Raising a lower bound a few operators at a time: 8 electrons in 7 orbitals of cyclopropenone with its O–C2 bond stretched to 1.35 Å

Cyclopropenone (C₃H₂O, SMILES O=C1C=C1, with its heavy atoms numbered from the left), with its O–C2 bond stretched from 1.19 to 1.35 Å. Bond lengths in Å: C2–C3, C2–C4 1.43. We keep 8 electrons in 7 localized RHF/6-31G orbitals, and freeze the other 20. Filled in the mean field: 1 = s(O), 2 = π(O–C2), 3 = π(C2–C3–C4), 4 = σ(O–C2). Empty: 5 = σ*(O–C2), 6 = π*(C3–C4), 7 = π*(O–C2).

Let a_p and b_p remove an up and a down electron from orbital p, and E_pq = a_p†a_q + b_p†b_q. Then H = Σ h_pq E_pq + ½ Σ (pq|rs) (E_pq E_rs − δ_qr E_ps) is defined by these rounded integrals, with h_pq = h_qp and (pq|rs) = (qp|rs) = (rs|pq). Any others are set to zero. That can drop small repulsion integrals. With that and the rounding, this H is only a model of the active space. Energies are in millihartree.
h11 = −4376, h22 = −3803, h33 = −2379, h44 = −4520, h55 = −3425, h66 = −1860, h77 = −2932, h14 = −403, h15 = −139, h23 = −192, h27 = −475, h37 = 370, h45 = −485
(11|11) = 849, (11|22) = 639, (11|33) = 197, (11|44) = 541, (11|55) = 581, (11|66) = 176, (11|77) = 394, (22|22) = 612, (22|33) = 241, (22|44) = 580, (22|55) = 576, (22|66) = 212, (22|77) = 432, (33|33) = 428, (33|44) = 287, (33|55) = 287, (33|66) = 442, (33|77) = 360, (44|44) = 790, (44|55) = 723, (44|66) = 242, (44|77) = 507, (55|55) = 711, (55|66) = 244, (55|77) = 505, (66|66) = 498, (66|77) = 322, (77|77) = 504
(12|12) = 99, (14|14) = 27, (15|15) = 58, (17|17) = 36, (23|23) = 12, (24|24) = 55, (25|25) = 29, (26|26) = 4, (27|27) = 115, (34|34) = 6, (35|35) = 5, (36|36) = 121, (37|37) = 64, (45|45) = 187, (47|47) = 29, (57|57) = 37, (67|67) = 31
(11|15) = −63, (11|23) = 12, (11|27) = 194, (11|37) = −50, (11|45) = 172, (22|14) = 36, (22|15) = 20, (22|23) = 23, (22|27) = 136, (22|37) = −62, (22|45) = 116, (33|15) = 27, (33|23) = −6, (33|27) = −64, (33|37) = 22, (33|45) = −51, (44|14) = 43, (44|15) = 81, (44|23) = 44, (44|27) = 51, (44|37) = −96, (44|45) = 50, (55|14) = 30, (55|15) = 58, (55|23) = 39, (55|27) = 66, (55|37) = −91, (55|45) = 68, (66|15) = 20, (66|23) = −22, (66|27) = −58, (66|37) = 61, (66|45) = −38, (77|14) = 4, (77|15) = 43, (77|23) = 35, (77|27) = −26, (77|37) = −80, (77|45) = −43
(12|13) = −4, (12|17) = 57, (12|24) = 39, (12|25) = 18, (12|47) = 10, (12|57) = 15, (14|15) = 29, (14|27) = 19, (14|45) = 36, (15|23) = 8, (15|27) = −18, (15|37) = −12, (15|45) = −11, (17|24) = 26, (17|25) = 7, (17|34) = 5, (17|35) = −4, (17|57) = 16, (23|27) = −10, (23|37) = −28, (23|45) = −15, (24|25) = 15, (24|34) = 11, (24|35) = −10, (24|47) = −8, (24|57) = 37, (25|34) = −5, (25|35) = 5, (25|47) = 22, (26|36) = −22, (26|67) = −12, (27|37) = 11, (27|45) = 114, (34|35) = −5, (34|47) = −11, (34|57) = 13, (35|47) = 10, (35|57) = −12, (36|67) = 59, (37|45) = 25, (47|57) = −19

E₀ is the lowest energy of this finite-basis H for 8 electrons with total spin 0. ⟨H⟩ is linear in the moments γ_pq = ⟨E_pq⟩ and Γ(pq|rs) = ⟨E_pq E_rs⟩ − δ_qr γ_ps, the spin-free one- and two-electron reduced density matrices (RDMs). As H is real, we can take the state to be real, with γ_pq = γ_qp and Γ(pq|rs) = Γ(rs|pq) = Γ(qp|sr). Minimizing ⟨H⟩ over all values of the moments that meet a chosen set of necessary conditions is a semidefinite program, and gives a lower bound (the variational 2-RDM method, or bootstrap).

Our operators are the excitations E_pq, the triplet excitations M_pq = √6 b_p†a_q, the singlet pairs S_pq = b_q a_p + b_p a_q, the triplet pairs T_pq = √6 a_q a_p, the hole pairs S† and T†, and c_p = √2 a_p and c†. The square roots only clear fractions. Averaging a state over all directions of its spin leaves γ and Γ unchanged, so we always do so, for trial states too. Then γ and Γ determine the averages of our operators' products. Normal ordering gives
⟨S_pq†S_rs⟩ = Γ(pr|qs) + Γ(ps|qr)
⟨T_pq†T_rs⟩ = Γ(pr|qs) − Γ(ps|qr)
For holes, add 2δ_pq w_rs + 2δ_rs w_pq − δ_ps w_rq − δ_rq w_ps to each Γ(pq|rs), where w = δ − γ.

The N-representability conditions that we impose are:
- Sum rules, two for the number of electrons and one for the total spin: Σ γ_pp = 8, Σ_r Γ(pq|rr) = 7γ_pq and Σ_r Γ(pr|rq) = −2γ_pq.
- Box bounds: 0 ≤ γ_pp ≤ 2, 0 ≤ Γ(pp|qq) ≤ 4, and any other γ is within ±1 and Γ within ±2.
- ⟨A†A⟩ ≥ 0 for each single operator A above.
- The square O†O has ⟨O†O⟩ ≥ 0 for every real combination O of the operators in a chosen basis, so that their moment matrix ⟨A†B⟩ is positive semidefinite. It has a block for each type of operator, and the constant 1 counts as type E. Complete blocks give the P (S, T), Q (S†, T†) and G (E, M) conditions.

This H is small enough to diagonalize, so we do that first. To make a trial state, we take the main kets of the exact lowest state, and optimize and round their amplitudes. This trial state, which we don't normalize, gives an upper bound. In its kets, pq creates the singlet pair a_p†b_q† + a_q†b_p†, and pp creates a_p†b_p†.
ψ = 200|11 22 33 44⟩ − 34|11 22 44 66⟩ − 27|11 33 44 77⟩ − 18|11 27 33 44⟩ − 15|11 22 33 55⟩ − 11|11 23 44 66⟩ − 9|11 27 33 45⟩ − 8|11 22 44 77⟩ + 6|11 22 37 44⟩ + 5|11 24 33 57⟩ + 5|11 44 66 77⟩ − 5|22 33 44 55⟩ − 4|11 33 44 55⟩ + 4|11 33 55 77⟩ + 4|15 27 33 44⟩ + 3|11 22 33 45⟩ − 3|11 22 33 77⟩ + 3|11 27 44 66⟩ − 3|11 33 45 77⟩ − 3|14 22 33 55⟩ − 3|22 33 44 77⟩ + 2|11 22 55 66⟩ + 2|11 23 44 77⟩ + 2|11 27 45 66⟩ − 2|11 37 44 66⟩ + 2|15 33 44 77⟩ + |11 22 34 57⟩ − |11 22 37 45⟩ − |11 23 45 66⟩ + |11 23 55 66⟩ − |11 24 57 66⟩ − |14 22 33 77⟩ + |14 33 55 77⟩ + |15 22 37 44⟩ − |15 27 44 66⟩
Its energy is U ≈ −18023.090, and its correlation energy, counted from its first ket, is 88. The orbitals hold 2.00, 1.93, 1.93, 1.97, 0.03, 0.07 and 0.07 electrons. By the gap we mean U minus the lower bound, and by a gain or loss a rise or fall of the lower bound. We also solve with complete blocks beforehand, and use that bound and E₀ to judge our progress and decide when to stop.

We start with these operators in the basis:
Complete blocks: E, M, S, T
The bound is then −18043.54.

At each step we look for single operators or small groups that would rule out the current minimizer, and shortlist them, mainly by cheap estimates that use ψ. We try each candidate by solving again, and keep the one that raises the bound most per operator. Those that we show or work through are picked afterwards: the winner, and a sample that favours large gains and violations. Choices are made before rounding, and ties or very near ties are broken arbitrarily. Gains, losses and computed bounds follow from the rounded gaps, so a very small gain or loss shows as zero. Moments, matrix entries, weights and other diagnostics are each rounded from unrounded values, so they can disagree in the last digits, or show as zero when small. Numbers are computed in floating point unless they are called proved. Proved bounds are rounded outwards, and the windows between them come from the printed numbers, as do percentages. By the minimizer we mean the optimal moments, taken near their analytic centre if they aren't unique.

The dual solution is a certificate: it writes ⟨H⟩ as the bound plus nonnegative terms, such as weighted squares. A term's slack is its value in ψ, so the slacks add up to the gap and show where the bound, or ψ, falls short. In a tight certificate, an operator's square can therefore have a large weight only if the operator nearly annihilates ψ. A certificate's split into squares isn't unique, so squares that we quote in different places can come from different splits. If a square averages to −v at the minimizer, forcing it up to zero should raise the bound by about kv²/2, where k is its stiffness. A new operator often gains more than that, since it allows other squares too. One extra solve gives the stiffness of every square: 1/k = gᵀ(∇²Φ)⁻¹g, where g is the gradient of that average with respect to the independent moments, and Φ = −μ Σ log det is the interior-point solver's barrier, summed over the blocks and scalar inequalities, at the central path's point with μ = gap/200.

Step 1. The gap is 20.45. We try 12 candidates, and show 8.
(a) The minimizer has Γ(11|11) = 1.980 (1.994 in ψ) and Γ(15|15) = −0.12 (−0.05 in ψ; coefficient 58 in ⟨H⟩, counting every term with this moment). For A = S11† and B = S55†,
⟨A†A⟩ = 4 − 4γ11 + 2Γ(11|11) = 0.0100
⟨A†B⟩ = 2Γ(15|15) = −0.248, ⟨B†B⟩ = 4 − 4γ55 + 2Γ(55|55) = 3.88
So O = A + 0.06B has ⟨O†O⟩ = −0.0058, against 0.0062 in ψ.
Adding S11† and S55† would give the enlarged matrix the lowest eigenvalue −0.0059, whose eigenvector's square has stiffness 2700, which suggests a gain of 0.05. They gain 0.12.
(b) The minimizer has γ55 = 0.045 (0.031 in ψ) and γ14 = 0.012 (0.008 in ψ; coefficient −806 in ⟨H⟩). For A = T15† and B = T45†,
⟨A†A⟩ = 6 − 3γ11 − 3γ55 + Γ(11|55) − Γ(15|51) = 0
⟨A†B⟩ = −3γ14 + Γ(14|55) − Γ(15|54) = −0.0048, ⟨B†B⟩ = 6 − 3γ44 − 3γ55 + Γ(44|55) − Γ(45|54) = 0
So O = A + B has ⟨O†O⟩ = −0.010, against 0.0048 in ψ.
Adding T15† and T45† would give eigenvalue −0.0048 and stiffness 5200, so we expect 0.06. They gain 0.16.
(c) The minimizer has Γ(22|22) = 1.82 (1.89 in ψ) and Γ(12|12) = −0.017 (0.005 in ψ; coefficient 99 in ⟨H⟩). For A = S11†, B = S22†, C = S77† and D = S55†,
⟨A†A⟩ = 4 − 4γ11 + 2Γ(11|11) = 0.01
⟨A†B⟩ = 2Γ(12|12) = −0.035, ⟨B†B⟩ = 4 − 4γ22 + 2Γ(22|22) = 0.07
⟨A†C⟩ = 2Γ(17|17) = −0.21, ⟨B†C⟩ = 2Γ(27|27) = −0.57, ⟨C†C⟩ = 4 − 4γ77 + 2Γ(77|77) = 3.73
⟨A†D⟩ = 2Γ(15|15) = −0.25, ⟨B†D⟩ = 2Γ(25|25) = −0.14, ⟨C†D⟩ = 2Γ(57|57) = 0.05, ⟨D†D⟩ = 4 − 4γ55 + 2Γ(55|55) = 3.88
So O = A + B + 0.2C + 0.1D has ⟨O†O⟩ = −0.19, against 0.027 in ψ.
Adding S11†, S22†, S55† and S77† would give eigenvalue −0.093 and stiffness 400, so we expect 1.7. They gain 3.06.
Gains from other candidates: S11†, S22† and S77† → 1.75; T15†, T27† and T45† → 0.33; T23†, T27†, T37† and T45† → 0.51; T27†, T37† and T45† → 0.42; T27† and T45† → 0.12.
We keep S11†, S22†, S55† and S77†. To see why S11† and S55† go together, note that S11†|22 33 44 55⟩ = S55†|11 22 33 44⟩. These kets have amplitudes −5 and 200 in ψ, so they cancel in S11† + 0.025 S55†. Its square averages to 0.0010 in ψ, against 0.0031 for S11† alone. The new certificate has S55† in the square of S11† + 0.29 S22† + 0.07 S77† + 0.06 S55†, with weight 101, and its cross terms with S55† supply 22 of the coefficient 58 of Γ(15|15) in ⟨H⟩.

Step 2. The gap is 17.39. We try 15 candidates.
As a check, we then solve for each operator not yet in block S†, with these gains: S12† → 0.00; S13† → 0.00; S14† → 0.16; S15† → 0.36; S16† → 0.00; S17† → 0.00; S23† → 0.12; S24† → 0.00; S25† → 0.00; S26† → 0.00; S27† → 1.75; S33† → 0.06; S34† → 0.00; S35† → 0.00; S36† → 0.00; S37† → 0.13; S44† → 1.14; S45† → 0.52; S46† → 0.00; S47† → 0.00; S56† → 0.00; S57† → 0.00; S66† → 0.00; S67† → 0.00.
The best of these is also the best of our candidates. We keep S27†, which puts a singlet pair into π(O–C2) and π*(O–C2).

Step 3. The gap is 15.64. We try 13 candidates, and show 8.
Terms with most slack, taking at most one from each block: the square of E66 + 0.99 E33 + 0.83 E37 − 0.68 E44 + … with weight 93 has 2.4; the square of S77 + 0.24 S66 − 0.2 S27 + 0.17 S55 + … with weight 52 has 1.7; the square of M77 − 0.93 M14 − 0.93 M15 − 0.59 M45 + … with weight 23 has 1.0.
The minimizer has γ77 = 0.097 (0.074 in ψ) and γ55 = 0.041 (0.031 in ψ). For A = T45†, B = T27† and C = T37†,
⟨A†A⟩ = 6 − 3γ44 − 3γ55 + Γ(44|55) − Γ(45|54) = 0
⟨A†B⟩ = Γ(24|75) − Γ(25|74) = −0.010, ⟨B†B⟩ = 6 − 3γ22 − 3γ77 + Γ(22|77) − Γ(27|72) = 0.036
⟨A†C⟩ = Γ(34|75) − Γ(35|74) = −0.010, ⟨B†C⟩ = −3γ23 + Γ(23|77) − Γ(27|73) = −0.054, ⟨C†C⟩ = 6 − 3γ33 − 3γ77 + Γ(33|77) − Γ(37|73) = 0.08
So O = A + 0.9B + 0.6C has ⟨O†O⟩ = −0.030, against 0.025 in ψ.
Adding T27†, T37† and T45† would give eigenvalue −0.015 and stiffness 1600, so we expect 0.18. They gain 0.33.
Other candidates:
add | lowest eigenvector of the enlarged matrix | eigenvalue −v | eigenvector's square in ψ | k | kv²/2 | gain
S14†, S33†, S66† | 0.8 S33† + 0.3 S22† + 0.3 S14† − 0.2 S27† + … | −0.066 | 0.023 | 210 | 0.46 | 2.54
S33† | 0.9 S22† + 0.3 S33† + 0.2 S27† + 0.2 S11† + … | −0.0045 | 0.020 | 250 | <0.01 | 0.02
S33†, S44†, S66† | 0.8 S33† − 0.4 S44† − 0.2 S27† + 0.1 S66† + … | −0.068 | 0.018 | 160 | 0.37 | 3.32
S33†, S66† | 0.9 S33† + 0.3 S22† − 0.2 S27† + 0.2 S77† + … | −0.058 | 0.027 | 320 | 0.54 | 2.24
S44† | 0.8 S44† + 0.4 S22† + 0.4 S11† + 0.2 S27† + … | −0.034 | 0.0072 | 560 | 0.32 | 1.04
S45† | 0.6 S11† + 0.5 S45† + 0.4 S22† + 0.4 S27† + … | −0.011 | 0.0079 | 5100 | 0.31 | 0.61
T15†, T45† | 0.8 T45† + 0.6 T15† | −0.0051 | 0.0028 | 9500 | 0.12 | 0.29
We keep S33† and S66†. Note that S33†|11 22 44 66⟩ = S66†|11 22 33 44⟩. These kets have amplitudes −34 and 200 in ψ, so they cancel in S33† + 0.17 S66†. Its square averages to 0.0068 in ψ, against 0.12 for S33† alone. The new certificate has S66† in the square of S33† + 0.17 S66† − 0.15 S27† + 0.11 S77† + …, with weight 75, and its cross terms with S66† supply 52 of the coefficient 121 of Γ(36|36) in ⟨H⟩.

Step 4. The gap is 13.40. We try 12 candidates, and show 8.
(a) The minimizer has γ55 = 0.040 (0.031 in ψ) and γ14 = 0.012 (0.008 in ψ; coefficient −806 in ⟨H⟩). For A = T45† and B = T15†,
⟨A†A⟩ = 6 − 3γ44 − 3γ55 + Γ(44|55) − Γ(45|54) = 0
⟨A†B⟩ = −3γ14 + Γ(14|55) − Γ(15|54) = −0.0066, ⟨B†B⟩ = 6 − 3γ11 − 3γ55 + Γ(11|55) − Γ(15|51) = 0.003
So O = A + 0.8B has ⟨O†O⟩ = −0.0086, against 0.0046 in ψ.
Adding T15† and T45† would give eigenvalue −0.0054 and stiffness 10000, so we expect 0.15. They gain 0.35.
(b) The minimizer has Γ(12|42) = −0.011 (−0.002 in ψ; coefficient 78 in ⟨H⟩) and Γ(22|22) = 1.863 (1.889 in ψ). For A = S14†, B = S22† and C = S27†,
⟨A†A⟩ = 2 − γ11 − γ44 + Γ(11|44) + Γ(14|41) = 0.006
⟨A†B⟩ = 2Γ(12|42) = −0.023, ⟨B†B⟩ = 4 − 4γ22 + 2Γ(22|22) = 0.095
⟨A†C⟩ = Γ(12|47) + Γ(17|42) = −0.006, ⟨B†C⟩ = −2γ27 + 2Γ(22|27) = −0.073, ⟨C†C⟩ = 2 − γ22 − γ77 + Γ(22|77) + Γ(27|72) = 0.075
So O = A + 0.6B + 0.6C has ⟨O†O⟩ = −0.020, against 0.0092 in ψ.
Adding S14† would give eigenvalue −0.024 and stiffness 470, so we expect 0.14. It gains 0.30.
Gains from other candidates: S23† → 1.05; S44† → 1.08; S45† → 0.57; T12†, T13† and T34† → 0.08; T15†, T27† and T45† → 0.45; T27†, T37† and T45† → 0.31.
We keep S44†, which puts a singlet pair into σ(O–C2). Note that S44†|11 22 33 55⟩ = S55†|11 22 33 44⟩. These kets have amplitudes −15 and 200 in ψ, so they cancel in S44† + 0.075 S55†. Its square averages to 0.0016 in ψ, against 0.023 for S44† alone. The new certificate has S44† in the square of S11† + 0.77 S44† + 0.12 S22† + 0.11 S55† + 0.06 S77† + …, with weight 53, and its cross terms with S44† supply 9.0 of the coefficient 29 of Γ(47|47) in ⟨H⟩.

Step 5. The gap is 12.32. We try 12 candidates, and show 7.
(a) The minimizer has Γ(37|37) = −0.18 (−0.07 in ψ; coefficient 64 in ⟨H⟩) and Γ(23|33) = 0.007 (0.000 in ψ; coefficient −12 in ⟨H⟩). For A = S33†, B = S23†, C = S66† and D = S77†,
⟨A†A⟩ = 4 − 4γ33 + 2Γ(33|33) = 0.145
⟨A†B⟩ = −2γ23 + 2Γ(23|33) = −0.011, ⟨B†B⟩ = 2 − γ22 − γ33 + Γ(22|33) + Γ(23|32) = 0.046
⟨A†C⟩ = 2Γ(36|36) = −0.658, ⟨B†C⟩ = 2Γ(26|36) = 0.256, ⟨C†C⟩ = 4 − 4γ66 + 2Γ(66|66) = 3.84
⟨A†D⟩ = 2Γ(37|37) = −0.352, ⟨B†D⟩ = 2Γ(27|37) = −0.03, ⟨C†D⟩ = 2Γ(67|67) = 0.05, ⟨D†D⟩ = 4 − 4γ77 + 2Γ(77|77) = 3.76
So O = A − 0.6B + 0.2C + 0.1D has ⟨O†O⟩ = −0.023, against 0.021 in ψ.
Adding S23† would give eigenvalue −0.022 and stiffness 1600, so we expect 0.39. It gains 1.16.
(b) The minimizer has γ55 = 0.040 (0.031 in ψ) and γ14 = 0.012 (0.008 in ψ; coefficient −806 in ⟨H⟩). For A = T45†, B = T15† and C = T27†,
⟨A†A⟩ = 6 − 3γ44 − 3γ55 + Γ(44|55) − Γ(45|54) = 0
⟨A†B⟩ = −3γ14 + Γ(14|55) − Γ(15|54) = −0.0052, ⟨B†B⟩ = 6 − 3γ11 − 3γ55 + Γ(11|55) − Γ(15|51) = 0.003
⟨A†C⟩ = Γ(24|75) − Γ(25|74) = −0.012, ⟨B†C⟩ = Γ(12|57) − Γ(17|52) = 0.003, ⟨C†C⟩ = 6 − 3γ22 − 3γ77 + Γ(22|77) − Γ(27|72) = 0.03
So O = A + 0.5B + 0.3C has ⟨O†O⟩ = −0.0081, against 0.0040 in ψ.
Adding T15†, T27† and T45† would give eigenvalue −0.0056 and stiffness 14000, so we expect 0.22. They gain 0.47.
Gains from other candidates: S14† → 0.47; S14† and S23† → 1.60; S15† → 0.37; T12† and T57† → 0.03; T15† and T45† → 0.24.
We keep S23†, which puts a singlet pair into π(O–C2) and π(C2–C3–C4). Since S23† puts an electron into the nearly full π(C2–C3–C4), it nearly annihilates ψ, and its square averages to only 0.014 there. The new certificate has S23† in the square of S33† − 0.36 S23† + 0.19 S66† − 0.13 S11† + …, with weight 94, and its cross terms with S23† supply −26 of the coefficient −44 of Γ(26|36) in ⟨H⟩.

Step 6. The gap is 11.16. We try 12 candidates, and show 8.
(a) The minimizer has Γ(14|15) = −0.004 (0.001 in ψ; coefficient 58 in ⟨H⟩) and Γ(12|17) = −0.008 (−0.002 in ψ; coefficient 114 in ⟨H⟩). For A = S11†, B = S45†, C = S27† and D = S55†,
⟨A†A⟩ = 4 − 4γ11 + 2Γ(11|11) = 0.0104
⟨A†B⟩ = 2Γ(14|15) = −0.0088, ⟨B†B⟩ = 2 − γ44 − γ55 + Γ(44|55) + Γ(45|54) = 0.029
⟨A†C⟩ = 2Γ(12|17) = −0.0154, ⟨B†C⟩ = Γ(24|75) + Γ(25|74) = −0.015, ⟨C†C⟩ = 2 − γ22 − γ77 + Γ(22|77) + Γ(27|72) = 0.079
⟨A†D⟩ = 2Γ(15|15) = −0.129, ⟨B†D⟩ = −2γ45 + 2Γ(45|55) = −0.116, ⟨C†D⟩ = 2Γ(25|75) = 0.01, ⟨D†D⟩ = 4 − 4γ55 + 2Γ(55|55) = 3.88
So O = A + 0.6B + 0.3C + 0.05D has ⟨O†O⟩ = −0.0071, against 0.010 in ψ.
Adding S45† would give eigenvalue −0.0079 and stiffness 7300, so we expect 0.23. It gains 0.47.
(b) The minimizer has γ55 = 0.040 (0.031 in ψ) and γ14 = 0.012 (0.008 in ψ; coefficient −806 in ⟨H⟩). For A = T45†, B = T15† and C = T27†,
⟨A†A⟩ = 6 − 3γ44 − 3γ55 + Γ(44|55) − Γ(45|54) = 0
⟨A†B⟩ = −3γ14 + Γ(14|55) − Γ(15|54) = −0.0053, ⟨B†B⟩ = 6 − 3γ11 − 3γ55 + Γ(11|55) − Γ(15|51) = 0.004
⟨A†C⟩ = Γ(24|75) − Γ(25|74) = −0.012, ⟨B†C⟩ = Γ(12|57) − Γ(17|52) = 0.004, ⟨C†C⟩ = 6 − 3γ22 − 3γ77 + Γ(22|77) − Γ(27|72) = 0.04
So O = A + 0.5B + 0.2C has ⟨O†O⟩ = −0.0067, against 0.0037 in ψ.
Adding T15†, T27† and T45† would give eigenvalue −0.0052 and stiffness 16000, so we expect 0.22. They gain 0.40.
Gains from other candidates: S14† → 0.44; S37† → 0.18; T12† and T24† → 0.02; T12† and T25† → 0.01; T15† and T45† → 0.18; T27†, T37† and T45† → 0.55.
We keep S45†, which puts a singlet pair into σ(O–C2) and σ*(O–C2). Since S45† puts an electron into the nearly full σ(O–C2), it nearly annihilates ψ, and its square averages to only 0.028 there. The new certificate has S45† in the square of S11† + 0.62 S22† + 0.38 S27† + 0.36 S44† + 0.31 S45† + …, with weight 75, and its cross terms with S45† supply 34 of the coefficient 100 of Γ(44|45) in ⟨H⟩.

Step 7. The gap is 10.69. We try 12 candidates, and show 7.
Slack in each block or other part of the certificate, leaving out any that rounds to zero: single operators 0.3, E 5.8, M 2.2, S 0.9, S† 1.4, T 0.1.
Terms with most slack: the square of E45 − 0.79 E33 − 0.73 E66 + 2.63 + … with weight 293 has 1.7; the square of S33† + 0.49 S11† − 0.32 S23† + 0.25 S22† + … with weight 79 has 1.0; the square of M45 + 0.78 M44 + 0.69 M55 + 0.37 M27 + … with weight 59 has 0.6.
The off-diagonal moments that lower the minimizer's energy most, relative to ψ, are γ37 = 0.040 (0.051 in ψ; coefficient 740 in ⟨H⟩), Γ(37|37) = −0.15 (−0.07 in ψ; coefficient 64 in ⟨H⟩) and Γ(45|45) = −0.168 (−0.145 in ψ; coefficient 187 in ⟨H⟩).
add | eigenvector | −v | in ψ | k | kv²/2 | gain
S14† | 0.7 S14† + 0.5 S33† + 0.5 S22† − 0.3 S23† + … | −0.029 | 0.0026 | 500 | 0.21 | 0.47
S15† | 0.6 S15† + 0.6 S33† + 0.3 S45† − 0.2 S23† + … | −0.0029 | 0.0041 | 1500 | 0.01 | 0.01
S37† | 0.6 S33† + 0.5 S37† − 0.3 S44† + 0.3 S27† + … | −0.0093 | 0.016 | 1900 | 0.08 | 0.19
T12†, T13†, T57† | T12† − 0.3 T13† − 0.023 T57† | −0.0049 | 0.0010 | 3800 | 0.05 | 0.05
T15†, T45† | 0.9 T45† + 0.5 T15† | −0.0029 | 0.0034 | 17000 | 0.07 | 0.13
T27†, T37†, T45† | 0.7 T45† + 0.6 T27† + 0.4 T37† | −0.013 | 0.010 | 2600 | 0.22 | 0.53
T27†, T45† | T45† + 0.3 T27† | −0.0029 | 0.0039 | 14000 | 0.06 | 0.12
We keep S14†, which puts a singlet pair into s(O) and σ(O–C2). The operator S14† + 0.3 S44† puts an electron into the combination of orbitals φ1 + 0.3φ4 (where φ_p is orbital p), which already holds 2.00 electrons. So its square averages to only 0.00026 in ψ, against 0.0010 for S14† alone. The new certificate has S14† in the square of S11† + 0.56 S22† + 0.37 S27† + 0.36 S14† + 0.31 S44† + …, with weight 77, and its cross terms with S14† supply 62 of the coefficient 78 of Γ(12|42) in ⟨H⟩.

Step 8. The gap is 10.22. We try 26 candidates, and show 8.
(a) The minimizer has γ77 = 0.091 (0.074 in ψ) and γ55 = 0.038 (0.031 in ψ). For A = T45†, B = T27† and C = T37†,
⟨A†A⟩ = 6 − 3γ44 − 3γ55 + Γ(44|55) − Γ(45|54) = 0
⟨A†B⟩ = Γ(24|75) − Γ(25|74) = −0.011, ⟨B†B⟩ = 6 − 3γ22 − 3γ77 + Γ(22|77) − Γ(27|72) = 0.035
⟨A†C⟩ = Γ(34|75) − Γ(35|74) = −0.007, ⟨B†C⟩ = −3γ23 + Γ(23|77) − Γ(27|73) = −0.057, ⟨C†C⟩ = 6 − 3γ33 − 3γ77 + Γ(33|77) − Γ(37|73) = 0.09
So O = A + 0.8B + 0.5C has ⟨O†O⟩ = −0.025, against 0.017 in ψ.
Adding T27†, T37† and T45† would give eigenvalue −0.013 and stiffness 2600, so we expect 0.22. They gain 0.52.
(b) The minimizer has Γ(33|37) = 0.041 (0.056 in ψ; coefficient 44 in ⟨H⟩) and Γ(23|23) = 0.019 (0.010 in ψ; coefficient 12 in ⟨H⟩). For A = S33†, B = S22†, C = S37† and D = S66†,
⟨A†A⟩ = 4 − 4γ33 + 2Γ(33|33) = 0.1442
⟨A†B⟩ = 2Γ(23|23) = 0.0388, ⟨B†B⟩ = 4 − 4γ22 + 2Γ(22|22) = 0.0887
⟨A†C⟩ = −2γ37 + 2Γ(33|37) = 0.0009, ⟨B†C⟩ = 2Γ(23|27) = 0.0218, ⟨C†C⟩ = 2 − γ33 − γ77 + Γ(33|77) + Γ(37|73) = 0.0326
⟨A†D⟩ = 2Γ(36|36) = −0.6671, ⟨B†D⟩ = 2Γ(26|26) = 0.0116, ⟨C†D⟩ = 2Γ(36|76) = −0.0476, ⟨D†D⟩ = 4 − 4γ66 + 2Γ(66|66) = 3.841
So O = A − 0.6B + 0.6C + 0.18D has ⟨O†O⟩ = −0.0018, against 0.021 in ψ.
Adding S37† would give eigenvalue −0.0088 and stiffness 2200, so we expect 0.09. It gains 0.20.
Gains from other candidates: S15† → 0.01; S24†, S34† and S57† → 0.17; T12†, T13† and T24† → 0.10; T12† and T25† → 0.01; T15† and T45† → 0.04; T37† and T45† → 0.02.
We keep S37†, which puts a singlet pair into π(C2–C3–C4) and π*(O–C2). The new certificate has S37† in the square of S33† − 0.38 S23† + 0.28 S37† + 0.23 S22† + …, with weight 52, and its cross terms with S37† supply −11 of the coefficient −56 of Γ(23|37) in ⟨H⟩.

Step 9. The gap is 10.02. We try 25 candidates, and show 7.
(a) The minimizer has Γ(22|44) = 3.77 (3.81 in ψ) and Γ(11|33) = 3.838 (3.859 in ψ). For A = S24†, B = S13† and C = S57†,
⟨A†A⟩ = 2 − γ22 − γ44 + Γ(22|44) + Γ(24|42) = 0.018
⟨A†B⟩ = Γ(12|34) + Γ(14|32) = 0.002, ⟨B†B⟩ = 2 − γ11 − γ33 + Γ(11|33) + Γ(13|31) = 0.003
⟨A†C⟩ = Γ(25|47) + Γ(27|45) = −0.20, ⟨B†C⟩ = Γ(15|37) + Γ(17|35) = 0.08, ⟨C†C⟩ = 2 − γ55 − γ77 + Γ(55|77) + Γ(57|75) = 1.90
So O = A − 0.9B + 0.1C has ⟨O†O⟩ = −0.019, against 0.0015 in ψ.
Adding S13†, S24† and S57† would give eigenvalue −0.013 and stiffness 1900, so we expect 0.16. They gain 0.24, though none of them helps alone.
(b) The minimizer has γ77 = 0.089 (0.074 in ψ) and γ55 = 0.038 (0.031 in ψ). For A = T45†, B = T27† and C = T37†,
⟨A†A⟩ = 6 − 3γ44 − 3γ55 + Γ(44|55) − Γ(45|54) = 0
⟨A†B⟩ = Γ(24|75) − Γ(25|74) = −0.010, ⟨B†B⟩ = 6 − 3γ22 − 3γ77 + Γ(22|77) − Γ(27|72) = 0.036
⟨A†C⟩ = Γ(34|75) − Γ(35|74) = −0.006, ⟨B†C⟩ = −3γ23 + Γ(23|77) − Γ(27|73) = −0.062, ⟨C†C⟩ = 6 − 3γ33 − 3γ77 + Γ(33|77) − Γ(37|73) = 0.11
So O = A + 0.8B + 0.5C has ⟨O†O⟩ = −0.021, against 0.017 in ψ.
Adding T27†, T37† and T45† would give eigenvalue −0.012 and stiffness 3300, so we expect 0.24. They gain 0.54.
Gains from other candidates: S12† and S13† → 0.07; S12† and S24† → 0.18; S15† → 0.02; T12† and T34† → 0.01; T15†, T27† and T45† → 0.21.
We keep T27†, T37† and T45†.

With 15 operators added, the bound is −18032.57 and the gap is 9.48. We stop here, because little is left to gain in this way.

To judge what completing one block would gain, we can add up kv²/2 over the negative eigenvectors that it would have at the last minimizer:
block | lowest eigenvalue | Σ kv²/2 | gain
S† | −0.014 | 0.24 | 0.68
T† | −0.0091 | 0.19 | 0.48
Completing every block, which gives all of P, Q and G, would leave a gap of 8.42. Adding the T1 and T2 conditions as well, ⟨O†O + OO†⟩ ≥ 0 for every cubic O, would leave 1.527.

The sum-of-squares certificate for the conditions that we chose, rounded to rational numbers and verified in exact arithmetic, proves E₀ ≥ −18032.58. These are some of its main squares:
weight | operator | slack
482 | E45 − 0.38 E33 − 0.36 E66 + 1.15 + … | 1.2
253 | E33 + 0.99 E66 + 0.46 E77 − 2.92 + … | 1.2
153 | E44 + 0.83 E14 + 0.81 E55 − 2.34 + … | 0.5
107 | S33† − 0.35 S23† + 0.19 S66† + 0.14 S37† + … | 0.8
97 | M45 + 0.36 M15 + 0.35 M55 + 0.33 M27 + … | 0.5
52 | S66 + 0.5 S37 + 0.17 S33 + 0.12 S77 + … | 0.4
The sum E33 + E66 counts the electrons in π(C2–C3–C4) and π*(C3–C4) together, and that number fluctuates much less than its parts: its variance is 0.014 in ψ, against 0.12 for E33 alone.

With the trial state, we have proved −18032.58 ≤ E₀ ≤ −18023.09, a window of 9.49, or 11% of ψ's correlation energy. Our earlier diagonalization gave E₀ ≈ −18024.35, so the lower bound is off by 8.23 and the upper by 1.26.